Building the Kantorovich potential of three electrons on 10 sites of a simple cubic lattice

A finite lattice model has three electrons, at most one per site. The sites are A (0,1,0), B (1,1,0), C (1,1,1), D (2,1,1), E (0,0,2), F (1,0,2), G (2,0,2), H (3,0,2), J (1,1,2), K (2,1,2). The softened Coulomb pair energy 200/√(r² + 1) is rounded to w = 141, 115, 100, 89, 82, 76, 67, 63, 52 at squared distances r² = 1, 2, 3, 4, 5, 6, 8, 9, 14. The mean occupations are ρ = A 0.4, B 0.5, C 0.3, D 0.4, E 0.5, F 0.4, G 0.2, H 0.1, J 0.1, K 0.1. A plan is a mixture of configurations (lists of occupied sites) with these means, and V is the least mean repulsion of any plan. No quantum state with these occupations has less.

The pair energies are
    B   C   D   E   F   G   H   J   K
A 141 115  82  82  76  63  52  82  67
B     141 115  76  82  76  63  89  82
C         141 100 115 100  76 141 115
D              76 100 115 100 115 141
E                 141  89  63 115  82
F                     141  89 141 115
G                         141 115 141
H                              82 115
J                                 141

Given any potential u on the sites, call a configuration's repulsion minus its sum of u its net energy. If c is the lowest of the 120 net energies, averaging gives V ≥ c + Σ u_i ρ_i. Start from the Hartree potential Σ_{j≠i} w_ij ρ_j, rounded: u = A 242, B 254, C 322, D 269, E 231, F 279, G 280, H 230, J 325, K 300. The lowest is AGJ, with c = 260 − 242 − 280 − 325 = −587, so V ≥ −587 + 796.6 = 209.6.

If every lowest configuration has at most k electrons in a set S, but ρ(S) > k, raising u on S by δ gains δ(ρ(S) − k), until a fuller configuration ties. Each step scans many sets for an S with a large gain. It lists the configurations that are lowest, then one that ties with them soonest and its present net energy. A site written twice counts double, and is raised by 2δ.
1. S = DEF has ρ = 1.3 but gets none from AGJ. AFK has 1 there, at 258 − 242 − 279 − 300 = −563, so δ = 24. Now u = (242, 254, 322, 293, 255, 303, 280, 230, 325, 300), c = −587, V ≥ 240.8.
2. S = BCDEFG has ρ = 2.3 but gets 1 from AFK, AGJ. ADF has 2 there, at 258 − 242 − 293 − 303 = −580, so δ = 7. Now u = (242, 261, 329, 300, 262, 310, 287, 230, 325, 300), c = −594, V ≥ 249.9.
3. S = ABEH has ρ = 1.5 but gets at most 1 from ADF, AFK, AGJ, CEK, CFK. BEK has 2 there, at 240 − 261 − 262 − 300 = −583, so δ = 11. Now u = (253, 272, 329, 300, 273, 310, 287, 241, 325, 300), c = −605, V ≥ 255.4.
4. S = BCD has ρ = 1.2 but gets at most 1 from ADF, AFK, AGJ, BEK, CEK. BDF has 2 there, at 297 − 272 − 300 − 310 = −585, so δ = 20. Now u = (253, 292, 349, 320, 273, 310, 287, 241, 325, 300), c = −625, V ≥ 259.4.
5. S = ABC has ρ = 1.2 but gets 1 from ADF, BDF, BEK, CDE, CEK. BCF has 2 there, at 338 − 292 − 349 − 310 = −613, so δ = 12. Now u = (265, 304, 361, 320, 273, 310, 287, 241, 325, 300), c = −637, V ≥ 261.8.
6. S = ABEFGH has ρ = 2.1 but gets at most 2 from ADF, BCF, BDF, BEK, CDE, CEK. BEG has 3 there, at 241 − 304 − 273 − 287 = −623, so δ = 14. Now u = (279, 318, 361, 320, 287, 324, 301, 255, 325, 300), c = −665, V ≥ 263.2.
7. S = ABCDEJ has ρ = 2.2 but gets 2 from ADF, BCF, BDF, BEG, BEK. BDE has 3 there, at 267 − 318 − 320 − 287 = −658, so δ = 7. Now u = (286, 325, 368, 327, 294, 324, 301, 255, 332, 300), c = −679, V ≥ 264.6.
8. S = ACEJ has ρ = 1.3 but gets at most 1 from ADF, BCF, BDE, BDF, BEG, BEK. CEH has 2 there, at 239 − 368 − 294 − 255 = −678, so δ = 1. Now u = (287, 325, 369, 327, 295, 324, 301, 255, 333, 300), c = −680, V ≥ 264.9.
9. S = J has ρ = 0.1 but gets none from ADF, BCF, BDE, BEG, BEK, CEH. BGJ has 1 there, at 280 − 325 − 301 − 333 = −679, so δ = 1. Now u = (287, 325, 369, 327, 295, 324, 301, 255, 334, 300), c = −680, V ≥ 265.
10. S = AABCEEFJ has ρ = 3.1 but gets at most 3 from ADF, BCF, BDE, BEG, BEK, BGJ, BHJ, CEH. ACF has 4 there, at 306 − 287 − 369 − 324 = −674, so δ = 6. Now u = (299, 331, 375, 327, 307, 330, 301, 255, 340, 300), c = −698, V ≥ 265.6.
11. S = CDGJK has ρ = 1.1 but gets 1 from ACF, ADF, BCF, BDE, BEG, BEJ, BEK, CEH. ACG has 2 there, at 278 − 299 − 375 − 301 = −697, so δ = 1. Now u = (299, 331, 376, 328, 307, 330, 302, 255, 341, 301), c = −699, V ≥ 265.7.

The lowest configurations can now be mixed into ρ, and such a plan attains the bound:
probability | configuration | repulsion | sum of u
0.3 | ADF | 82 + 76 + 100 = 258 | 957
0.1 | ACG | 115 + 63 + 100 = 278 | 977
0.1 | BCF | 141 + 82 + 115 = 338 | 1037
0.1 | BDE | 115 + 76 + 76 = 267 | 966
0.1 | BEG | 76 + 76 + 89 = 241 | 940
0.1 | BEJ | 76 + 89 + 115 = 280 | 979
0.1 | BEK | 76 + 82 + 82 = 240 | 939
0.1 | CEH | 100 + 76 + 63 = 239 | 938
Hence V = 0.3·258 + 0.1·278 + 0.1·338 + 0.1·267 + 0.1·241 + 0.1·280 + 0.1·240 + 0.1·239 = 265.7, which is 132.73 below the mean field, Σ_{i<j} w_ij ρ_i ρ_j = 398.43. Relative to that 132.73, the gap was 42% initially, 7.8% after step 3, 1.9% after step 6, 0.53% after step 9 and 0.075% after step 10.

An error in the potential leaves the bound valid, at this price:
change | a lowest configuration | change in c | change in Σ u_i ρ_i | loss
u_B + 5 | BCF | −5 | 2.5 | 2.5
u_B − 5 | ACF | 0 | −2.5 | 2.5
u_A + 5 | ACF | −5 | 2 | 3
u_A − 5 | BCF | 0 | −2 | 2
u_F + 5 | ACF | −5 | 2 | 3
u_F − 5 | ACG | 0 | −2 | 2
u_G + 5 | ACG | −5 | 1 | 4
u_G − 5 | ACF | 0 | −1 | 1